Casimir bounds for a Heisenberg magnet on two tetrahedra that share a corner

Site i has spin sᵢ and spin vector Sᵢ (ħ = 1). Enclose the lowest eigenvalue E₀ of
  (a) H = S₁·S₂ + S₁·S₃ + S₁·S₄ + S₂·S₃ + S₂·S₄ + S₃·S₄ + S₄·S₅ + S₄·S₆ + S₄·S₇ + S₅·S₆ + S₅·S₇ + S₆·S₇, with spin 3/2 on sites 1, 2, 3, 5, 6 and 7; 2 on site 4
  (b) H = −S₁·S₂ − S₁·S₃ + 2S₁·S₄ − S₂·S₃ + 2S₂·S₄ + 2S₃·S₄ + 2S₄·S₅ + 2S₄·S₆ + 2S₄·S₇ − S₅·S₆ − S₅·S₇ − S₆·S₇, with all spins 1
  (c) H = 3S₁·S₂ + 4S₁·S₃ + 3S₁·S₄ + 3S₂·S₃ + 4S₂·S₄ + 3S₃·S₄ + 3S₄·S₅ + 3S₄·S₆ + 4S₄·S₇ + 4S₅·S₆ + 3S₅·S₇ + 3S₆·S₇, with all spins 1

(a) Giving each term its own lowest eigenvalue, E₀ ≥ −99/2. Larger blocks can do better, and the addition of angular momenta solves some of them.

If the spins of two groups of sites add up to p ≥ q, the scalar product of their spin vectors is at least −q(p + 1). Allowing stars (a site with some of its neighbours), write H as the sum of the left sides in
  (1/2)S₁·(S₂ + S₃ + S₄) ≥ −(1/2)·(3/2)·6 = −9/2
  (1/2)S₂·(S₁ + S₃ + S₄) ≥ −9/2
  (1/2)S₃·(S₁ + S₂ + S₄) ≥ −9/2
  (1/2)S₄·(S₁ + S₂ + S₃ + S₅ + S₆ + S₇) ≥ −(1/2)·2·10 = −10
  (1/2)S₅·(S₄ + S₆ + S₇) ≥ −9/2
  (1/2)S₆·(S₄ + S₅ + S₇) ≥ −9/2
  (1/2)S₇·(S₄ + S₅ + S₆) ≥ −9/2
The shared terms add up: 1/2 + 1/2 = 1 for S₁·S₂, S₁·S₃, S₁·S₄, S₂·S₃, S₂·S₄, S₃·S₄, S₄·S₅, S₄·S₆, S₄·S₇, S₅·S₆, S₅·S₇, S₆·S₇. So E₀ ≥ −37.

Over all pairs of a group with total spin S, Σ Sᵢ·Sⱼ = [S(S+1) − Σ sᵢ(sᵢ+1)]/2. Allowing fully connected groups, write H as the sum of the left sides in
  S₁·S₂ + S₁·S₃ + S₁·S₄ + S₂·S₃ + S₂·S₄ + S₃·S₄ ≥ (3/4 − 3·(15/4) − 6)/2 = −33/4
  S₄·S₅ + S₄·S₆ + S₄·S₇ + S₅·S₆ + S₅·S₇ + S₆·S₇ ≥ (3/4 − 6 − 3·(15/4))/2 = −33/4
So E₀ ≥ −33/2 = −16.5. Allowing bipartite blocks (two groups with every bond between them) gains nothing.

For an upper bound, take the state with
  S₃ + S₆ (spin 3) and S₄ coupled to spin 1 up, with scalar product −8 and ⟨S₃ᶻ⟩ = ⟨S₆ᶻ⟩ = 1, ⟨S₄ᶻ⟩ = −1
  the singlets S₁·S₂ = S₅·S₇ = −15/4
In a group of sites at its largest spin p, Sᵢ acts as sᵢ/p times the group's spin, and an inner bond gives sᵢsⱼ. The moments follow from a rule: if spins p and q are coupled to total spin S with Sᶻ = S, the first has the mean z component [S(S+1) + p(p+1) − q(q+1)]/(2S + 2). A bond between separate factors of the state gives ⟨Sᵢᶻ⟩⟨Sⱼᶻ⟩. This gives ⟨H⟩ = −15/4 − 4 − 4 − 15/4 = −31/2 = −15.5.

Hence −16.5 ≤ E₀ ≤ −15.5, a gap of 6.5% of the trial energy's depth below the spectrum's mean (at 0). Numerically (uncertified) E₀ ≈ −15.5000, so the lower bound has all of the slack.

(b) Term by term, E₀ ≥ −30.

Allowing stars, write H as the sum of the left sides in
  −S₁·S₂ ≥ −1
  −S₁·S₃ ≥ −1
  −S₂·S₃ ≥ −1
  −S₅·S₆ ≥ −1
  −S₅·S₇ ≥ −1
  −S₆·S₇ ≥ −1
  2S₄·(S₁ + S₂ + S₃ + S₅ + S₆ + S₇) ≥ −2·1·7 = −14
So E₀ ≥ −20.

For an upper bound, take the state with
  S₁ + S₂ + S₃ + S₅ + S₆ + S₇ (spin 6) and S₄ coupled to spin 5 up, with scalar product −7 and ⟨S₁ᶻ⟩ = ⟨S₂ᶻ⟩ = ⟨S₃ᶻ⟩ = ⟨S₅ᶻ⟩ = ⟨S₆ᶻ⟩ = ⟨S₇ᶻ⟩ = 35/36, ⟨S₄ᶻ⟩ = −5/6
This gives ⟨H⟩ = −1 − 1 + 2·(−7/6) − 1 + 2·(−7/6) + 2·(−7/6) + 2·(−7/6) + 2·(−7/6) + 2·(−7/6) − 1 − 1 − 1 = −20. The bounds meet, so E₀ = −20.

(c) Term by term, E₀ ≥ −80.

Allowing stars, write H as the sum of the left sides in
  2S₁·(S₂ + S₃) ≥ −2·1·3 = −6
  S₂·(S₁ + S₃ + S₄) ≥ −1·4 = −4
  2S₃·(S₁ + S₂) ≥ −6
  3S₄·(S₁ + S₂ + S₃ + S₅ + S₆ + S₇) ≥ −3·1·7 = −21
  2S₅·(S₆ + S₇) ≥ −6
  2S₆·(S₅ + S₇) ≥ −6
  S₇·(S₄ + S₅ + S₆) ≥ −4
Here 2 + 1 = 3 for S₁·S₂, S₅·S₇, S₆·S₇; 2 + 2 = 4 for S₁·S₃, S₅·S₆; 1 + 2 = 3 for S₂·S₃; 1 + 3 = 4 for S₂·S₄; 3 + 1 = 4 for S₄·S₇. So E₀ ≥ −53.

Allowing fully connected groups, write H as the sum of the left sides in
  S₁·S₃ ≥ −1·2 = −2
  S₅·S₆ ≥ −2
  S₄·(S₂ + S₇) ≥ −1·3 = −3
  3[S₁·S₂ + S₁·S₃ + S₁·S₄ + S₂·S₃ + S₂·S₄ + S₃·S₄] ≥ 3(0 − 4·2)/2 = −12
  3[S₄·S₅ + S₄·S₆ + S₄·S₇ + S₅·S₆ + S₅·S₇ + S₆·S₇] ≥ −12
Here 1 + 3 = 4 for S₁·S₃, S₅·S₆, S₂·S₄, S₄·S₇. So E₀ ≥ −31. Allowing bipartite blocks gains nothing.

For an upper bound, take the state with
  S₄ and S₂ + S₇ (spin 2) coupled to spin 1 up, with scalar product −3 and ⟨S₂ᶻ⟩ = ⟨S₇ᶻ⟩ = 3/4, ⟨S₄ᶻ⟩ = −1/2
  the singlets S₁·S₃ = S₅·S₆ = −2
This gives ⟨H⟩ = 4·(−2) + 4·(−3/2) + 4·(−3/2) + 4·(−2) = −28.

Hence −31 ≤ E₀ ≤ −28, a gap of 11% of the trial energy's depth below the spectrum's mean (at 0). Numerically E₀ ≈ −28.0000, so the lower bound has all of the slack.